# A lower bound from sets of anticommuting Pauli strings: one C–C π bond and one C–H σ bond of 1-azabutadiene with its H5–C1–C2–C3 dihedral at 160°

1-azabutadiene (C₃H₅N, SMILES C=CC=N, with its heavy atoms numbered from the left), turned about its C1–C2 bond so that the dihedral H5–C1–C2–C3 is 160° (from 180°). Bond lengths in Å: C1–C2 1.33; C1–H5 1.08. We keep 4 electrons in 4 atom-centred combinations of RHF/6-31G* orbitals, and freeze the other 26. They are 1 = sp(C1→H5), 2 = s(H5), 3 = p(C1), 4 = p(C2). Only the Coulomb integrals (pp|qq) and the larger exchange integrals (pq|pq) are kept, and the mean field of the others is included in h. Off-diagonal elements of h that are smaller than 20 millihartree are dropped.

H = Σ h_pq E_pq + ½ Σ (pq|rs) (E_pq E_rs − δ_qr E_ps), where E_pq = a†_p↑ a_q↑ + a†_p↓ a_q↓. It is defined by these rounded integrals, in units of 10 millihartree, with h_pq = h_qp and (pq|rs) = (qp|rs) = (rs|pq). Any others are zero.
h11 = −188, h22 = −146, h33 = −166, h44 = −128, h12 = −42, h14 = −2, h23 = −2, h34 = −16
(11|11) = 82, (11|22) = 51, (11|33) = 60, (11|44) = 32, (22|22) = 82, (22|33) = 37, (22|44) = 23, (33|33) = 59, (33|44) = 33, (44|44) = 60
(13|13) = 6

Proved bounds are rounded outwards, and the gaps between them come from the printed numbers. Means, estimates and other approximate numbers below are rounded one at a time, so a list of them can miss its exact total in the last digit, and one that shows as zero may just be small. The bounds and gains that are used to compare choices come from unrounded coefficients, so a proof with rounded ones can differ from them. Choices that are combined are tuned again together, so their gains do not simply add.

The aim is to bound the lowest energy E with two up and two down electrons from below, mainly by using which terms of H anticommute.

## Pauli strings

Give each spin orbital a qubit, and write a string as its 4 up qubits, a dot and its 4 down qubits. The Jordan–Wigner mapping turns an occupation into (1 − Z)/2, and a hop a†_p a_q + a†_q a_p into (XZ…ZX + YZ…ZY)/2, running from p to q. With fixed numbers of up and down electrons, exchanging X and Y in a half that has an even number of each, as all of ours do, leaves a string's mean unchanged, and so does exchanging the two halves, in a ground state that is even or odd under reversing all spins. So we may add up the coefficients of such equivalent strings, and later use whichever of them is convenient. Then E is the mean, in that ground state, of
−324.25 + 7 ZIII·IIII − 6 IZII·IIII + 9.5 IIZI·IIII + 10 IIIZ·IIII + 25.5 ZZII·IIII + 27 ZIZI·IIII + 16 ZIIZ·IIII + 20.5 ZIII·ZIII + 25.5 ZIII·IZII + 30 ZIII·IIZI + 16 ZIII·IIIZ + 18.5 IZZI·IIII + 11.5 IZIZ·IIII + 20.5 IZII·IZII + 18.5 IZII·IIZI + 11.5 IZII·IIIZ + 16.5 IIZZ·IIII + 14.75 IIZI·IIZI + 16.5 IIZI·IIIZ + 15 IIIZ·IIIZ − 84 XXII·IIII − 4 XZZX·IIII − 4 IXXI·IIII − 32 IIXX·IIII + 6 XZXI·XZXI

Each string P has P² = 1, so 1 ± P = (1 ± P)²/2 is a square. Bounding every string by itself gives E ≥ −324.25 − 466.25 = −790.5.

## A trial state

H is small enough to diagonalize numerically, so we use the ground state and its energy to choose a short trial state, allowing up to nine configurations and 36 determinants in all. For an upper bound, mix these configurations, where |20↑↓⟩ means a†_1↑ a†_1↓ a†_3↑ a†_4↓ acting on the vacuum, and so on:
φ1 = |↑↓↑↓⟩ − |↑↓↓↑⟩ − |↓↑↑↓⟩ + |↓↑↓↑⟩
φ2 = |20↑↓⟩ − |20↓↑⟩
φ3 = |02↑↓⟩ − |02↓↑⟩
φ4 = |↑↓02⟩ − |↓↑02⟩
φ5 = |2002⟩
φ6 = |0202⟩
φ7 = |↑↓20⟩ − |↓↑20⟩
φ8 = |2020⟩
φ9 = |0220⟩
The determinant |↑↓↑↓⟩ has the energy −188 − 146 − 166 − 128 + 51 + 60 + 32 + 37 + 23 + 33 − 6 = −398. By the Slater–Condon rules, the lower triangle of ⟨φi|H + 398|φj⟩ is
φ1: 12
φ2: −168, 42
φ3: −168, 0, 94
φ4: −64, 0, 0, 58
φ5: 0, −32, 0, −84, 36
φ6: 0, 0, −32, −84, 0, 84
φ7: −64, 0, 0, 0, 0, 0, 60
φ8: 0, −32, 0, 0, 0, 0, −84, 59
φ9: 0, 0, −32, 0, 0, 0, −84, 0, 63
Take ψ = 20 φ1 + 19 φ2 + 15 φ3 + 14 φ4 + 14 φ5 + 9 φ6 + 13 φ7 + 12 φ8 + 10 φ9. Then ⟨ψ|H + 398|ψ⟩ = −358324 and ⟨ψ|ψ⟩ = 4023, so E ≤ −398 − 358324/4023 ≤ −487.06.

## Using the numbers of electrons

A term c P wastes |c| + c ⟨P⟩, which we work out, like the later slacks and sums of squares, from unrounded means. In ψ, the strings with only Z waste about 285.2, because they can't all take their best signs at once, and the others waste 18.2. But the numbers of electrons are fixed, so
M↑ = ZIII·IIII + IZII·IIII + IIZI·IIII + IIIZ·IIII
is zero. So we can add ½ (M B + B M) for any B, which is the product M B without the pairs of strings that anticommute. Each string in B adds its coefficient to all its products with a single Z, so it can reduce several of them at once. We can also subtract a product (1 ± P)(1 ± P′) of commuting strings, which is a square, and wastes little if one factor nearly vanishes in ψ. We let B have a constant, each single Z and each hop with a nonzero (pq|rr), and allow every product in which P and P′ are single Z, or are ZZ that share a Z. We expect good multiples to cancel the strings whose signs are wrong for ψ, and to leave large ones with the right sign, as the next step will need those. To find the multiples, we don't use ψ, but look ahead, and tune them for a high bound together with sets of anticommuting strings of any size, with a small penalty on the products. We keep those multiples throughout, though others may suit single strings or pairs better. With multiples that were tuned numerically, together with anticommuting sets, adding
M↑ (−7 − 15.75 ZIII·IIII − 9.25 IZII·IIII − 11.25 IIZI·IIII − 2.25 IIIZ·IIII − 18.25 IIII·ZIII − 6.75 IIII·IZII − 11.75 IIII·IIZI − 4.75 IIII·IIIZ)
and subtracting
3.25(1 − IZII·IIII)(1 − IIII·IZII) + 2.5(1 + IIZI·IIII)(1 + IIIZ·IIII) + 0.25(1 + IIIZ·IIII)(1 + IIII·IIIZ) + 0.25(1 + ZZII·IIII)(1 + ZIII·IZII) + 0.25(1 + IIZZ·IIII)(1 + IIZI·IIIZ)
leaves the constant −369.25 and these strings.

| string | coefficient | mean in ψ |
| --- | --- | --- |
| IZII·IIII | −6.5 | 0.11 |
| ZZII·IIII | 0.25 | −1.00 |
| ZIIZ·IIII | −2 | 0.02 |
| ZIII·ZIII | 2.25 | −0.16 |
| ZIII·IZII | 0.25 | 0.16 |
| ZIII·IIIZ | −7 | 0.02 |
| IZZI·IIII | −2 | 0.02 |
| IZII·IZII | 10.25 | −0.16 |
| IIZZ·IIII | 0.25 | −1.00 |
| IIZI·IIZI | 3 | −0.38 |
| IIZI·IIIZ | −0.25 | 0.38 |
| IIIZ·IIIZ | 9.75 | −0.38 |
| XXII·IIII | −84 | 0.98 |
| XZZX·IIII | −4 | 0.00 |
| IXXI·IIII | −4 | 0.00 |
| IIXX·IIII | −32 | 0.92 |
| XZXI·XZXI | 6 | 0.00 |

The products waste about 2.2. Now the strings with only Z waste about 35.5 and the others 18.2, and bounding each by itself gives E ≥ −369.25 − 173.75 = −543.

## Pairs of anticommuting strings

Two strings anticommute when the number of places at which they have different letters, neither of them I, is odd. If all the strings in A = Σ c P anticommute with each other, their cross terms cancel and A² = Σ c². So for any r ≥ √(Σ c²), r + A ≥ (r + A)²/2r ≥ 0, and the whole set costs r in place of Σ |c|. We take r to be that root, rounded up. A small term x that joins a large term z then adds only about x²/2z. So we expect a string whose mean is small to do best with a partner that is large and already has the right sign. A large string can be divided among several sets, and it is best divided in proportion to the sizes of its partners.

Searching numerically through the 42 inequivalent pairs for the best bound, and then dropping any that add little, gives these.

| set | r | slack in ψ |
| --- | --- | --- |
| −6.5 IZII·IIII − 14.4 XXII·IIII | 15.8 | 1.02 |
| −2 ZIIZ·IIII − 4.4 XXII·IIII | 4.84 | 0.50 |
| 2.25 ZIII·ZIII − 5 XXII·IIII | 5.49 | 0.24 |
| −7 ZIII·IIIZ − 15.5 XXII·IIII | 17.01 | 1.72 |
| −2 IZZI·IIII − 4.4 XXII·IIII | 4.84 | 0.50 |
| 10.25 IZII·IZII − 22.7 XXII·IIII | 24.91 | 1.08 |
| −8.8 XXII·IIII − 4 XZZX·IIII | 9.67 | 1.06 |
| −8.8 XXII·IIII − 4 IYYI·IIII | 9.67 | 1.06 |
| 9.75 IIIZ·IIIZ − 16.7 IIXX·IIII | 19.34 | 0.22 |
| 3 IIZI·IIZI − 5.1 IIYY·IIII | 5.92 | 0.07 |
| −10.2 IIXX·IIII + 6 YZYI·XZXI | 11.84 | 2.41 |

That leaves, outside any set,
0.25 ZZII·IIII + 0.25 ZIII·IZII + 0.25 IIZZ·IIII − 0.25 IIZI·IIIZ
whose sizes add up to 1, with a slack of about 0.45 in ψ.
Hence E ≥ −369.25 − 15.8 − 4.84 − 5.49 − 17.01 − 4.84 − 24.91 − 9.67 − 9.67 − 19.34 − 5.92 − 11.84 − 1 = −499.58.

## Larger sets

The same square shows that the means of anticommuting strings obey the uncertainty relation Σ ⟨P⟩² ≤ 1. The bound above, with its best shares, would be reached if each string had the mean −c/r of its set, or ±1 outside any set. A larger set can help only if those means break the relation. Repeat the numerical search, with sets of any size. Its result includes eight larger sets. The table has the three with the largest r, and for comparison four random sets, cut to their three largest strings. The last column is what each would add alone to the pairs' bound (computed, not proved).

| source | strings | means that reach the bound | their sum of squares | the same sum in ψ | gain |
| --- | --- | --- | --- | --- | --- |
| the search | IZII·IZII, XXII·IIII, IYYI·IIII | −0.41, 0.91, 0.41 | 1.17 | 0.98 | 1.3 |
| the search | IIIZ·IIIZ, XZZX·IIII, IIXX·IIII | −0.51, 0.41, 0.86 | 1.17 | 1.00 | 1.2 |
| the search | ZIII·IIIZ, XXII·IIII, XZZX·IIII, XZXI·XZXI | 0.41, 0.91, 0.41, −0.51 | 1.43 | 0.96 | 3.0 |
| random | ZZII·IIII, XZZX·IIII, XZXI·XZXI | −1.00, 0.41, −0.51 | 1.43 | 1.00 | 0.1 |
| random | ZIIZ·IIII, IIXX·IIII, YZYI·XZXI | 0.41, 0.86, −0.51 | 1.17 | 0.85 | 0.6 |
| random | IZZI·IIII, IIXX·IIII, YZYI·XZXI | 0.41, 0.86, −0.51 | 1.17 | 0.85 | 0.6 |
| random | IIZZ·IIII, XZZX·IIII, XZXI·XZXI | −1.00, 0.41, −0.51 | 1.43 | 1.00 | 0.1 |

In full, that search gives these sets.

| set | r | slack in ψ |
| --- | --- | --- |
| 2.25 ZIII·ZIII − 6 XXII·IIII − 0.5 XZZX·IIII | 6.43 | 0.20 |
| −6.5 IZII·IIII − 17.4 XXII·IIII − 1.3 IYYI·IIII | 18.62 | 0.90 |
| 10.25 IZII·IZII − 27.4 XXII·IIII − 2.1 IYYI·IIII | 29.33 | 0.90 |
| 9.75 IIIZ·IIIZ − 1.9 XZZX·IIII − 24.5 IIXX·IIII | 26.44 | 0.11 |
| 3 IIZI·IIZI − 0.6 IXXI·IIII − 7.5 IIYY·IIII | 8.1 | 0.03 |
| −2 ZIIZ·IIII − 5.9 XXII·IIII + 1.1 XZXI·XZXI | 6.33 | 0.52 |
| −2 IZZI·IIII − 5.9 XXII·IIII + 1.1 XZXI·XZXI | 6.33 | 0.52 |
| −7 ZIII·IIIZ − 21.4 XXII·IIII − 1.6 XZZX·IIII + 3.8 XZXI·XZXI | 22.9 | 1.84 |

That leaves, outside any set,
0.25 ZZII·IIII + 0.25 ZIII·IZII + 0.25 IIZZ·IIII − 0.25 IIZI·IIIZ
whose sizes add up to 1, with a slack of about 0.45 in ψ.
Hence E ≥ −369.25 − 6.43 − 18.62 − 29.33 − 26.44 − 8.1 − 6.33 − 6.33 − 22.9 − 1 = −494.73.

## Result

So −494.73 ≤ E ≤ −487.06 is proved for this Hamiltonian. The window is 7.67 wide (about 77 millihartree). Diagonalizing in floating point gives E ≈ −487.25, which isn't part of the proof.

# The same method for one C–C π bond and one C–H σ bond of 1-azabutadiene with its H5–C1–C2–C3 dihedral at 92°

1-azabutadiene (C₃H₅N, SMILES C=CC=N, with its heavy atoms numbered from the left), turned about its C1–C2 bond so that the dihedral H5–C1–C2–C3 is 92° (from 180°). Bond lengths in Å: C1–C2 1.33; C1–H5 1.08. We keep 4 electrons in 4 atom-centred combinations of RHF/6-31G* orbitals, and freeze the other 26. They are 1 = sp(C1→H5), 2 = s(H5), 3 = p(C1), 4 = p(C2). Only the Coulomb integrals (pp|qq) and the larger exchange integrals (pq|pq) are kept, and the mean field of the others is included in h.

H = Σ h_pq E_pq + ½ Σ (pq|rs) (E_pq E_rs − δ_qr E_ps), where E_pq = a†_p↑ a_q↑ + a†_p↓ a_q↓. It is defined by these rounded integrals, in units of 10 millihartree, with h_pq = h_qp and (pq|rs) = (qp|rs) = (rs|pq). Any others are zero.
h11 = −187, h22 = −146, h33 = −164, h44 = −128, h12 = −41, h13 = 2, h14 = −10, h23 = −9, h24 = 4, h34 = −13
(11|11) = 82, (11|22) = 50, (11|33) = 59, (11|44) = 31, (22|22) = 82, (22|33) = 37, (22|44) = 23, (33|33) = 58, (33|44) = 33, (44|44) = 59
(13|13) = 6

The aim is to bound the lowest energy E with two up and two down electrons from below, mainly by using which terms of H anticommute.

## Pauli strings

Give each spin orbital a qubit, and write a string as its 4 up qubits, a dot and its 4 down qubits. With fixed numbers of up and down electrons, exchanging X and Y in a half that has an even number of each, as all of ours do, leaves a string's mean unchanged, and so does exchanging the two halves, in a ground state that is even or odd under reversing all spins. So we may add up the coefficients of such equivalent strings, and later use whichever of them is convenient. Then E is the mean, in that ground state, of
−324.75 + 9 ZIII·IIII − 5 IZII·IIII + 9 IIZI·IIII + 11.5 IIIZ·IIII + 25 ZZII·IIII + 26.5 ZIZI·IIII + 15.5 ZIIZ·IIII + 20.5 ZIII·ZIII + 25 ZIII·IZII + 29.5 ZIII·IIZI + 15.5 ZIII·IIIZ + 18.5 IZZI·IIII + 11.5 IZIZ·IIII + 20.5 IZII·IZII + 18.5 IZII·IIZI + 11.5 IZII·IIIZ + 16.5 IIZZ·IIII + 14.5 IIZI·IIZI + 16.5 IIZI·IIIZ + 14.75 IIIZ·IIIZ − 82 XXII·IIII + 4 XZXI·IIII − 20 XZZX·IIII − 18 IXXI·IIII + 8 IXZX·IIII − 26 IIXX·IIII + 6 XZXI·XZXI

Bounding every string by itself gives E ≥ −324.75 − 498.75 = −823.5.

## A trial state

H is small enough to diagonalize numerically, so we use the ground state and its energy to choose a short trial state, allowing up to nine configurations and 36 determinants in all. For an upper bound, mix these configurations, where |20↑↓⟩ means a†_1↑ a†_1↓ a†_3↑ a†_4↓ acting on the vacuum, and so on:
φ1 = |↑↓↑↓⟩ − |↑↓↓↑⟩ − |↓↑↑↓⟩ + |↓↑↓↑⟩
φ2 = |20↑↓⟩ − |20↓↑⟩
φ3 = |02↑↓⟩ − |02↓↑⟩
φ4 = |↑↓02⟩ − |↓↑02⟩
φ5 = |2002⟩
φ6 = |0202⟩
φ7 = |↑↓20⟩ − |↓↑20⟩
φ8 = |2020⟩
φ9 = |0220⟩
The determinant |↑↓↑↓⟩ has the energy −187 − 146 − 164 − 128 + 50 + 59 + 31 + 37 + 23 + 33 − 6 = −398. By the Slater–Condon rules, the lower triangle of ⟨φi|H + 398|φj⟩ is
φ1: 12
φ2: −164, 42
φ3: −164, 0, 98
φ4: −52, 0, 0, 52
φ5: 0, −26, 0, −82, 33
φ6: 0, 0, −26, −82, 0, 83
φ7: −52, 0, 0, 0, 0, 0, 62
φ8: 0, −26, 0, 0, 0, 0, −82, 60
φ9: 0, 0, −26, 0, 0, 0, −82, 0, 66
Take ψ = 20 φ1 + 19 φ2 + 14 φ3 + 14 φ4 + 14 φ5 + 9 φ6 + 12 φ7 + 10 φ8 + 9 φ9. Then ⟨ψ|H + 398|ψ⟩ = −314749 and ⟨ψ|ψ⟩ = 3852, so E ≤ −398 − 314749/3852 ≤ −479.71.

## Using the numbers of electrons

A term c P wastes |c| + c ⟨P⟩, which we work out, like the later slacks and sums of squares, from unrounded means. In ψ, the strings with only Z waste about 283.0, because they can't all take their best signs at once, and the others waste 60.8. But the numbers of electrons are fixed, so
M↑ = ZIII·IIII + IZII·IIII + IIZI·IIII + IIIZ·IIII
is zero. So we can add ½ (M B + B M) for any B, which is the product M B without the pairs of strings that anticommute. With multiples that were tuned numerically, together with anticommuting sets, adding
M↑ (−9 − 13.5 ZIII·IIII − 7.5 IZII·IIII − 11 IIZI·IIII − 2 IIIZ·IIII − 17.75 IIII·ZIII − 6.75 IIII·IZII − 11.75 IIII·IIZI − 4.75 IIII·IIIZ)
and subtracting
3.5(1 − IZII·IIII)(1 − IIII·IZII) + 1.25(1 + IIIZ·IIII)(1 + IIII·IIIZ) + 0.5(1 + ZZII·IIII)(1 + ZIII·IZII)
leaves the constant −364 and these strings.

| string | coefficient | mean in ψ |
| --- | --- | --- |
| IZII·IIII | −7 | 0.12 |
| ZZII·IIII | 3.5 | −1.00 |
| ZIZI·IIII | 2 | −0.02 |
| ZIII·ZIII | 2.75 | −0.18 |
| ZIII·IIIZ | −7 | 0.02 |
| IZIZ·IIII | 2 | −0.02 |
| IZII·IZII | 9.75 | −0.18 |
| IIZZ·IIII | 3.5 | −1.00 |
| IIZI·IIZI | 2.75 | −0.41 |
| IIIZ·IIIZ | 8.75 | −0.41 |
| XXII·IIII | −82 | 0.97 |
| XZXI·IIII | 4 | 0.00 |
| XZZX·IIII | −20 | 0.00 |
| IXXI·IIII | −18 | 0.00 |
| IXZX·IIII | 8 | 0.00 |
| IIXX·IIII | −26 | 0.91 |
| XZXI·XZXI | 6 | 0.00 |

The products waste about 2.6. Now the strings with only Z waste about 33.9 and the others 60.8, and bounding each by itself gives E ≥ −364 − 213 = −577.

## Pairs of anticommuting strings

Searching numerically through the 55 inequivalent pairs for the best bound, and then dropping any that add little, gives these.

| set | r | slack in ψ |
| --- | --- | --- |
| −7 IZII·IIII − 7.9 XXII·IIII | 10.56 | 2.05 |
| 2.75 ZIII·ZIII − 3.1 XXII·IIII | 4.15 | 0.63 |
| −7 ZIII·IIIZ − 7.9 XXII·IIII | 10.56 | 2.72 |
| 2 IZIZ·IIII − 2.3 XXII·IIII | 3.05 | 0.77 |
| 9.75 IZII·IZII − 11 XXII·IIII | 14.7 | 2.23 |
| −22.6 XXII·IIII − 20 XZZX·IIII | 30.18 | 8.24 |
| −20.4 XXII·IIII − 18 IYYI·IIII | 27.21 | 7.40 |
| 3.5 ZZII·IIII + 2.5 IXZX·IIII | 4.31 | 0.81 |
| 3.5 IIZZ·IIII + 2.5 IXZX·IIII | 4.31 | 0.81 |
| 8.75 IIIZ·IIIZ − 12.3 IIXX·IIII | 15.1 | 0.36 |
| 2.75 IIZI·IIZI − 3.9 IIYY·IIII | 4.78 | 0.12 |
| 4 XZXI·IIII − 5.6 IIYY·IIII | 6.89 | 1.81 |
| 3 IIII·IXZX − 4.2 IIII·IIXX | 5.17 | 1.36 |
| −6.8 XXII·IIII + 6 XZXI·XZXI | 9.07 | 2.47 |

That leaves, outside any set,
2 ZIZI·IIII
whose sizes add up to 2, with a slack of about 1.95 in ψ.
Hence E ≥ −364 − 10.56 − 4.15 − 10.56 − 3.05 − 14.7 − 30.18 − 27.21 − 4.31 − 4.31 − 15.1 − 4.78 − 6.89 − 5.17 − 9.07 − 2 = −516.04.

## Larger sets

Repeat the numerical search, with sets of any size. Its result includes eight larger sets. The table has the three with the largest r, and for comparison four random sets, cut to their three largest strings. The last column is what each would add alone to the pairs' bound (computed, not proved).

| source | strings | means that reach the bound | their sum of squares | the same sum in ψ | gain |
| --- | --- | --- | --- | --- | --- |
| the search | ZIII·IIIZ, XXII·IIII, XZZX·IIII, XZXI·XZXI | 0.66, 0.75, 0.66, −0.66 | 1.88 | 0.94 | 6.9 |
| the search | IZII·IZII, XXII·IIII, IYYI·IIII, IYZY·IIII | −0.66, 0.75, 0.66, −0.58 | 1.78 | 0.98 | 7.1 |
| the search | IIIZ·IIIZ, XZZX·IIII, IXZX·IIII, IIXX·IIII | −0.58, 0.66, −0.58, 0.81 | 1.78 | 0.99 | 6.4 |
| random | ZZII·IIII, XZXI·IIII, IXXI·IIII | −0.81, −0.58, 0.66 | 1.44 | 1.00 | 1.1 |
| random | ZIII·IIIZ, XXII·IIII, XZZX·IIII | 0.66, 0.75, 0.66 | 1.44 | 0.94 | 3.8 |
| random | ZIII·IIIZ, IIII·XZZX, XZXI·XZXI | 0.66, 0.66, −0.66 | 1.32 | 0.00 | 0.6 |
| random | ZIII·IIIZ, IIII·IIXX, XZXI·YZYI | 0.66, 0.81, −0.66 | 1.54 | 0.82 | 2.2 |

In full, that search gives these sets.

| set | r | slack in ψ |
| --- | --- | --- |
| 2.75 ZIII·ZIII − 9.2 XXII·IIII + 2.3 XZXI·IIII − 3.5 XZZX·IIII | 10.48 | 1.04 |
| 2 ZIZI·IIII − 4.6 XXII·IIII − 1.5 IYYI·IIII | 5.24 | 0.72 |
| 2 IZIZ·IIII − 4.6 XXII·IIII − 1.5 IYYI·IIII | 5.24 | 0.72 |
| −7 IZII·IIII − 16.8 XXII·IIII − 5.4 IYYI·IIII + 2.2 IYZY·IIII | 19.12 | 1.97 |
| 9.75 IZII·IZII − 23.4 XXII·IIII − 7.5 IYYI·IIII + 3.1 IYZY·IIII | 26.62 | 2.11 |
| 8.75 IIIZ·IIIZ − 7.6 XZZX·IIII + 2.7 IXZX·IIII − 19.7 IIXX·IIII | 23.02 | 1.56 |
| 2.75 IIZI·IIZI + 1.7 XZXI·IIII − 2.1 IXXI·IIII − 6.3 IIYY·IIII | 7.39 | 0.55 |
| −7 ZIII·IIIZ − 23.4 XXII·IIII − 8.9 XZZX·IIII + 6 XZXI·XZXI | 26.68 | 3.79 |

That leaves, outside any set,
3.5 ZZII·IIII + 3.5 IIZZ·IIII
whose sizes add up to 7, with a slack of about 0.00 in ψ.
Hence E ≥ −364 − 10.48 − 5.24 − 5.24 − 19.12 − 26.62 − 23.02 − 7.39 − 26.68 − 7 = −494.79.

## Result

So −494.79 ≤ E ≤ −479.71 is proved for this Hamiltonian. The window is 15.08 wide (about 151 millihartree). Diagonalizing in floating point gives E ≈ −480.32, which isn't part of the proof.

# The same method for one C–N σ bond and one N–H σ bond of methylhydrazine with its N2–H7 bond stretched to 1.35 Å

Methylhydrazine (CH₆N₂, SMILES CNN, with its heavy atoms numbered from the left), with its N2–H7 bond stretched from 1.02 to 1.35 Å. Bond lengths in Å: C–N2 1.45. We keep 4 electrons in 4 atom-centred combinations of RHF/cc-pVDZ orbitals, and freeze the other 22. They are 1 = sp(C→N2), 2 = sp(N2→C), 3 = sp(N2→H7), 4 = s(H7). Only the Coulomb integrals (pp|qq) and the larger exchange integrals (pq|pq) are kept, and the mean field of the others is included in h.

H = Σ h_pq E_pq + ½ Σ (pq|rs) (E_pq E_rs − δ_qr E_ps), where E_pq = a†_p↑ a_q↑ + a†_p↓ a_q↓. It is defined by these rounded integrals, in units of 10 millihartree, with h_pq = h_qp and (pq|rs) = (qp|rs) = (rs|pq). Any others are zero.
h11 = −160, h22 = −230, h33 = −218, h44 = −147, h12 = −46, h13 = −3, h14 = −5, h23 = −11, h24 = −4, h34 = −25
(11|11) = 77, (11|22) = 52, (11|33) = 39, (11|44) = 25, (22|22) = 96, (22|33) = 72, (22|44) = 34, (33|33) = 85, (33|44) = 43, (44|44) = 72
(23|23) = 7

The aim is to bound the lowest energy E with two up and two down electrons from below, mainly by using which terms of H anticommute.

## Pauli strings

Give each spin orbital a qubit, and write a string as its 4 up qubits, a dot and its 4 down qubits. With fixed numbers of up and down electrons, exchanging X and Y in a half that has an even number of each, as all of ours do, leaves a string's mean unchanged, and so does exchanging the two halves, in a ground state that is even or odd under reversing all spins. So we may add up the coefficients of such equivalent strings, and later use whichever of them is convenient. Then E is the mean, in that ground state, of
−411 + 5.5 ZIII·IIII + 27.5 IZII·IIII + 25 IIZI·IIII + 9 IIIZ·IIII + 26 ZZII·IIII + 19.5 ZIZI·IIII + 12.5 ZIIZ·IIII + 19.25 ZIII·ZIII + 26 ZIII·IZII + 19.5 ZIII·IIZI + 12.5 ZIII·IIIZ + 32.5 IZZI·IIII + 17 IZIZ·IIII + 24 IZII·IZII + 36 IZII·IIZI + 17 IZII·IIIZ + 21.5 IIZZ·IIII + 21.25 IIZI·IIZI + 21.5 IIZI·IIIZ + 18 IIIZ·IIIZ − 92 XXII·IIII − 6 XZXI·IIII − 10 XZZX·IIII − 22 IXXI·IIII − 8 IXZX·IIII − 50 IIXX·IIII + 7 IXXI·IXXI

Bounding every string by itself gives E ≥ −411 − 606 = −1017.

## A trial state

H is small enough to diagonalize numerically, so we use the ground state and its energy to choose a short trial state, allowing up to nine configurations and 36 determinants in all. For an upper bound, mix these configurations, where |02↑↓⟩ means a†_2↑ a†_2↓ a†_3↑ a†_4↓ acting on the vacuum, and so on:
φ1 = |↑↓↑↓⟩ − |↑↓↓↑⟩ − |↓↑↑↓⟩ + |↓↑↓↑⟩
φ2 = |02↑↓⟩ − |02↓↑⟩
φ3 = |20↑↓⟩ − |20↓↑⟩
φ4 = |↑↓20⟩ − |↓↑20⟩
φ5 = |0220⟩
φ6 = |2020⟩
φ7 = |↑↓02⟩ − |↓↑02⟩
φ8 = |0202⟩
φ9 = |2002⟩
The determinant |↑↓↑↓⟩ has the energy −160 − 230 − 218 − 147 + 52 + 39 + 25 + 72 + 34 + 43 = −490. By the Slater–Condon rules, the lower triangle of ⟨φi|H + 490|φj⟩ is
φ1: −14
φ2: −184, 18
φ3: −184, 0, 106
φ4: −100, 0, 0, 32
φ5: 0, −50, 0, −92, 49
φ6: 0, 0, −50, −92, 0, 52
φ7: −100, 0, 0, 0, 0, 0, 96
φ8: 0, −50, 0, 0, 0, 0, −92, 40
φ9: 0, 0, −50, 0, 0, 0, −92, 0, 125
Take ψ = 50 φ1 + 50 φ2 + 34 φ3 + 43 φ4 + 39 φ5 + 34 φ6 + 29 φ7 + 33 φ8 + 18 φ9. Then ⟨ψ|H + 490|ψ⟩ = −3160971 and ⟨ψ|ψ⟩ = 26782, so E ≤ −490 − 3160971/26782 ≤ −608.02.

## Using the numbers of electrons

A term c P wastes |c| + c ⟨P⟩, which we work out, like the later slacks and sums of squares, from unrounded means. In ψ, the strings with only Z waste about 350.3, because they can't all take their best signs at once, and the others waste 58.6. But the numbers of electrons are fixed, so
M↑ = ZIII·IIII + IZII·IIII + IIZI·IIII + IIIZ·IIII
is zero. So we can add ½ (M B + B M) for any B, which is the product M B without the pairs of strings that anticommute. With multiples that were tuned numerically, together with anticommuting sets, adding
M↑ (−13.25 − 7.75 ZIII·IIII − 12.75 IZII·IIII − 12.5 IIZI·IIII − 4.75 IIIZ·IIII − 5.25 IIII·ZIII − 20.75 IIII·IZII − 14.25 IIII·IIZI − 7.25 IIII·IIIZ)
and subtracting
4(1 − ZIII·IIII)(1 − IIII·ZIII) + 7(1 + IZII·IIII)(1 + IIZI·IIII) + 2.25(1 − IIIZ·IIII)(1 − IIII·IIIZ) + 0.25(1 + IZZI·IIII)(1 + IZII·IIZI)
leaves the constant −462.25 and these strings.

| string | coefficient | mean in ψ |
| --- | --- | --- |
| ZIII·IIII | 0.25 | 0.14 |
| IZII·IIII | 7.25 | −0.14 |
| IIZI·IIII | 4.75 | −0.12 |
| IIIZ·IIII | 0.25 | 0.12 |
| ZZII·IIII | 5.5 | −1.00 |
| ZIZI·IIII | −0.75 | 0.01 |
| ZIII·ZIII | 10 | −0.15 |
| IZIZ·IIII | −0.5 | 0.01 |
| IZII·IZII | 3.25 | −0.15 |
| IZII·IIZI | 0.75 | −0.01 |
| IZII·IIIZ | −11 | 0.01 |
| IIZZ·IIII | 4.25 | −1.00 |
| IIZI·IIZI | 6.75 | −0.29 |
| IIIZ·IIIZ | 8.5 | −0.29 |
| XXII·IIII | −92 | 0.97 |
| XZXI·IIII | −6 | 0.00 |
| XZZX·IIII | −10 | 0.00 |
| IXXI·IIII | −22 | 0.00 |
| IXZX·IIII | −8 | 0.00 |
| IIXX·IIII | −50 | 0.94 |
| IXXI·IXXI | 7 | 0.00 |

The products waste about 8.5. Now the strings with only Z waste about 45.8 and the others 58.6, and bounding each by itself gives E ≥ −462.25 − 258.75 = −721.

## Pairs of anticommuting strings

Searching numerically through the 73 inequivalent pairs for the best bound, and then dropping any that add little, gives these.

| set | r | slack in ψ |
| --- | --- | --- |
| 7.25 IZII·IIII − 10.9 XXII·IIII | 13.1 | 1.47 |
| 10 ZIII·ZIII − 15.1 XXII·IIII | 18.12 | 1.96 |
| 3.25 IZII·IZII − 4.9 XXII·IIII | 5.88 | 0.63 |
| −15.1 XXII·IIII − 10 XZZX·IIII | 18.12 | 3.44 |
| −33.1 XXII·IIII − 22 IYYI·IIII | 39.75 | 7.57 |
| 5.5 ZZII·IIII − 3.7 IXZX·IIII | 6.63 | 1.13 |
| 4.25 IIZZ·IIII − 2.8 IXZX·IIII | 5.09 | 0.84 |
| −2.3 XXII·IIII − 1.5 IYZY·IIII | 2.75 | 0.51 |
| 8.5 IIIZ·IIIZ − 11.5 IIXX·IIII | 14.31 | 1.03 |
| 4.75 IIZI·IIII − 6.4 IIYY·IIII | 7.98 | 1.39 |
| 6.75 IIZI·IIZI − 9.1 IIYY·IIII | 11.34 | 0.82 |
| −6 XZXI·IIII − 8.1 IIYY·IIII | 10.09 | 2.49 |
| −11 IZII·IIIZ − 14.9 IIII·IIXX | 18.53 | 4.38 |
| −10.6 XXII·IIII + 7 IYYI·IXXI | 12.71 | 2.41 |

That leaves, outside any set,
0.25 ZIII·IIII + 0.25 IIIZ·IIII − 0.75 ZIZI·IIII − 0.5 IZIZ·IIII + 0.75 IZII·IIZI
whose sizes add up to 2.5, with a slack of about 2.54 in ψ.
Hence E ≥ −462.25 − 13.1 − 18.12 − 5.88 − 18.12 − 39.75 − 6.63 − 5.09 − 2.75 − 14.31 − 7.98 − 11.34 − 10.09 − 18.53 − 12.71 − 2.5 = −649.15.

## Larger sets

Repeat the numerical search, with sets of any size. Its result includes ten larger sets. The table has the three with the largest r, and for comparison four random sets, cut to their three largest strings. The last column is what each would add alone to the pairs' bound (computed, not proved).

| source | strings | means that reach the bound | their sum of squares | the same sum in ψ | gain |
| --- | --- | --- | --- | --- | --- |
| the search | ZIII·ZIII, XXII·IIII, XZXI·IIII, XZZX·IIII | −0.55, 0.83, 0.59, 0.55 | 1.66 | 0.97 | 5.9 |
| the search | IZII·IIIZ, XXII·IIII, IYYI·IIII, IYZY·IIII | 0.59, 0.83, 0.55, 0.55 | 1.66 | 0.95 | 6.6 |
| the search | IZII·IIII, XXII·IIII, IYYI·IIII, IYZY·IIII | −0.55, 0.83, 0.55, 0.55 | 1.61 | 0.97 | 5.4 |
| random | IZII·IIII, XXII·IIII, IYZY·IIII | −0.55, 0.83, 0.55 | 1.31 | 0.97 | 1.5 |
| random | ZIZI·IIII, IIXX·IIII, IYYI·IXXI | 1.00, 0.80, −0.55 | 1.95 | 0.88 | 0.6 |
| random | IIZZ·IIII, IXZX·IIII, IXXI·IXXI | −0.83, 0.55, −0.55 | 1.31 | 1.00 | 0.8 |
| random | IIII·XZXI, IIII·IXXI, IIII·IIYY | 0.59, 0.55, 0.80 | 1.31 | 0.88 | 1.8 |

In full, that search gives these sets.

| set | r | slack in ψ |
| --- | --- | --- |
| 10 ZIII·ZIII − 25.4 XXII·IIII − 2.7 XZXI·IIII − 5.6 XZZX·IIII | 28 | 1.82 |
| 7.25 IZII·IIII − 21 XXII·IIII − 6.3 IYYI·IIII − 2 IYZY·IIII | 23.18 | 1.73 |
| 3.25 IZII·IZII − 9.4 XXII·IIII − 2.8 IYYI·IIII − 0.9 IYZY·IIII | 10.38 | 0.76 |
| 0.75 IZII·IIZI − 2.2 XXII·IIII − 0.6 IYYI·IIII − 0.2 IYZY·IIII | 2.41 | 0.26 |
| −8 IZII·IIIZ − 23.2 XXII·IIII − 6.9 IYYI·IIII − 2.2 IYZY·IIII | 25.59 | 2.92 |
| 8.5 IIIZ·IIIZ − 4.4 XZZX·IIII − 1.9 IXZX·IIII − 19.7 IIXX·IIII | 21.99 | 1.01 |
| 6.75 IIZI·IIZI − 1.9 XZXI·IIII − 5.4 IXXI·IIII − 17.8 IIYY·IIII | 19.88 | 1.20 |
| 4.75 IIZI·IIII − 1.4 XZXI·IIII − 12.5 IIYY·IIII + 3.8 IXXI·IXXI | 13.98 | 1.67 |
| −0.75 ZIZI·IIII − 2.1 XXII·IIII + 0.6 IYYI·IXXI | 2.31 | 0.26 |
| −3 IZII·IIIZ − 8.7 XXII·IIII − 0.8 IYZY·IIII + 2.6 IYYI·IXXI | 9.6 | 1.10 |

That leaves, outside any set,
0.25 ZIII·IIII + 0.25 IIIZ·IIII + 5.5 ZZII·IIII − 0.5 IZIZ·IIII + 4.25 IIZZ·IIII
whose sizes add up to 10.75, with a slack of about 1.06 in ψ.
Hence E ≥ −462.25 − 28 − 23.18 − 10.38 − 2.41 − 25.59 − 21.99 − 19.88 − 13.98 − 2.31 − 9.6 − 10.75 = −630.32.

## Result

So −630.32 ≤ E ≤ −608.02 is proved for this Hamiltonian. The window is 22.30 wide (about 223 millihartree). Diagonalizing in floating point gives E ≈ −608.53, which isn't part of the proof.